Weighted Anderson clusters for the spin-(½, 3/2, 3/2) Heisenberg distorted diamond chain

Each cell n ∈ ℤ has spins aₙ, bₙ and cₙ of lengths ½, 3/2 and 3/2 (ħ = 1), and

H = Σₙ [aₙ·bₙ + cₙ·aₙ₊₁ + 2 bₙ·cₙ + 0.25 (aₙ·cₙ + bₙ·aₙ₊₁)].

Bound the ground-state energy per cell, e, by sharing each coupling among its copies in a finite cluster, equally and then optimally.

Gaps come from the printed, rounded bounds.

If the translates of K add up to H, then e is at least K's lowest level. All bounds are verified and rounded outwards. On the consecutive sites a₁, b₁, c₁, a₂ (written a₁…a₂), equal shares give

K = a₁·b₁ + c₁·a₂ + 2 b₁·c₁ + (1/4) (a₁·c₁ + b₁·a₂).

For total spin 0, with a₁ + b₁ of length 1 or 2, the matrix is [[−135/16, 3√15/16], [3√15/16, −93/16]]. The sectors of K begin at −8.625 for total spin 0 (2 multiplets), −7.837 for 1 (4), −5.069 for 2 (4), −0.337 for 3 (3) and 6.375 for 4 (1). So e ≥ −8.625.

On a₁…b₂, equal shares give

K = (1/2) (a₁·b₁ + a₂·b₂) + c₁·a₂ + 2 b₁·c₁ + (1/4) (a₁·c₁ + b₁·a₂).

The lowest sectors of K begin at −8.299 for total spin ½ (8 multiplets), −8.447 for 3/2 (13), −7.488 for 5/2 (12) and −4.789 for 7/2 (8). So e ≥ −8.447.

The lowest multiplet has ⟨a₁·b₁⟩ = −0.59 and ⟨a₂·b₂⟩ = −1.05. To first order, moving part of a positive coupling to a copy with a higher mean raises the level. Optimizing and rounding gives

K = 0.65 a₁·b₁ + 0.35 a₂·b₂ + c₁·a₂ + 2 b₁·c₁ + 0.25 a₁·c₁ + 0.25 b₁·a₂.

The lowest sectors of K begin at −8.130 for total spin ½, −8.4105 for 3/2, −7.551 for 5/2 and −4.856 for 7/2. So e ≥ −8.411.

Matrix-product states of bond dimension χ give e ≤ −7.437 (χ = 2), −8.241 (χ = 4), −8.284 (χ = 8), −8.289 (χ = 16) and −8.290 (χ = 32 to 48). For 7 of the 12 clusters tried, picked by their results, the table has the lower bound with equal shares, that level's total spin, and the bound with optimized shares. A gap is the distance to −8.290 as a fraction of |e| ≈ 8.290.

cluster | spins | states | equal shares | total spin | gap | optimized | gap | time
a₁…a₂ | 4 | 64 | −8.625 | 0 | 4.0% | −8.625 | 4.0% | 0.01 s
b₁…c₂ | 5 | 512 | −8.411 | ½ | 1.5% | −8.411 | 1.5% | 0.02 s
a₁…c₂ | 6 | 1024 | −8.627 | 0 | 4.1% | −8.411 | 1.5% | 0.06 s
a₁…a₃ | 7 | 2048 | −8.385 | ½ | 1.1% | −8.350 | 0.72% | 0.07 s
b₁…b₃ | 7 | 4096 | −8.482 | 3/2 | 2.3% | −8.363 | 0.88% | 0.09 s
c₁…c₃ | 7 | 4096 | −8.482 | 3/2 | 2.3% | −8.363 | 0.88% | 0.07 s
a₁…b₃ | 8 | 8192 | −8.441 | 1 | 1.8% | −8.348 | 0.70% | 0.5 s

So −8.348 ≤ e ≤ −8.290. The lower bound comes from the row a₁…b₃, whose shares are listed below. On a₁…a₃ optimizing gains 0.035. With the rest kept equal, reweighting aₙ·bₙ and cₙ·aₙ₊₁ alone recovers 99.7% of the unrounded gain; bₙ·cₙ alone, under 0.1%; aₙ·cₙ and bₙ·aₙ₊₁ alone, 96% (separate gains need not add up).

On a₁…b₃, the rounded shares below, listed from left to right, prove e ≥ −8.348. At the optimum, some state of the lowest level gives all copies of a term one mean. The means are uncertified.

term | copies' means at equal shares | new shares | common mean at the optimum | trial state
aₙ·bₙ | −1.01, −0.40, −1.13 | 0.19, 0.74, 0.07 | −0.823 | −0.783
cₙ·aₙ₊₁ | −0.99, −0.58 | 0.61, 0.39 | −0.817 | −0.783
bₙ·cₙ | −3.46, −3.63 | 0.81, 1.19 | −3.505 | −3.507
aₙ·cₙ | 0.72, 0.34 | 0.04, 0.21 | 0.609 | 0.580
bₙ·aₙ₊₁ | 0.71, 0.49 | 0.16, 0.09 | 0.604 | 0.580

Periodic rings have the uncertified energies per cell −8.4103 for 2 cells (below [−8.348, −8.290]) and −8.1856 for 3 (above).

With coupling J on aₙ·cₙ and bₙ·aₙ₊₁, the cluster a₁…b₂ has these rounded best shares. The upper bounds use χ ≤ 16.

J | equal-share bound | shares of aₙ·bₙ | e ≥ | e ≤
0.125 | −8.584 | 0.6, 0.4 | −8.570 | −8.435
0.375 | −8.331 | 0.75, 0.25 | −8.258 | −8.146
0.5 | −8.242 | 0.75, 0.25 | −8.098 | −8.005
0.75 | −8.222 | 0.9, 0.1 | −7.797 | −7.737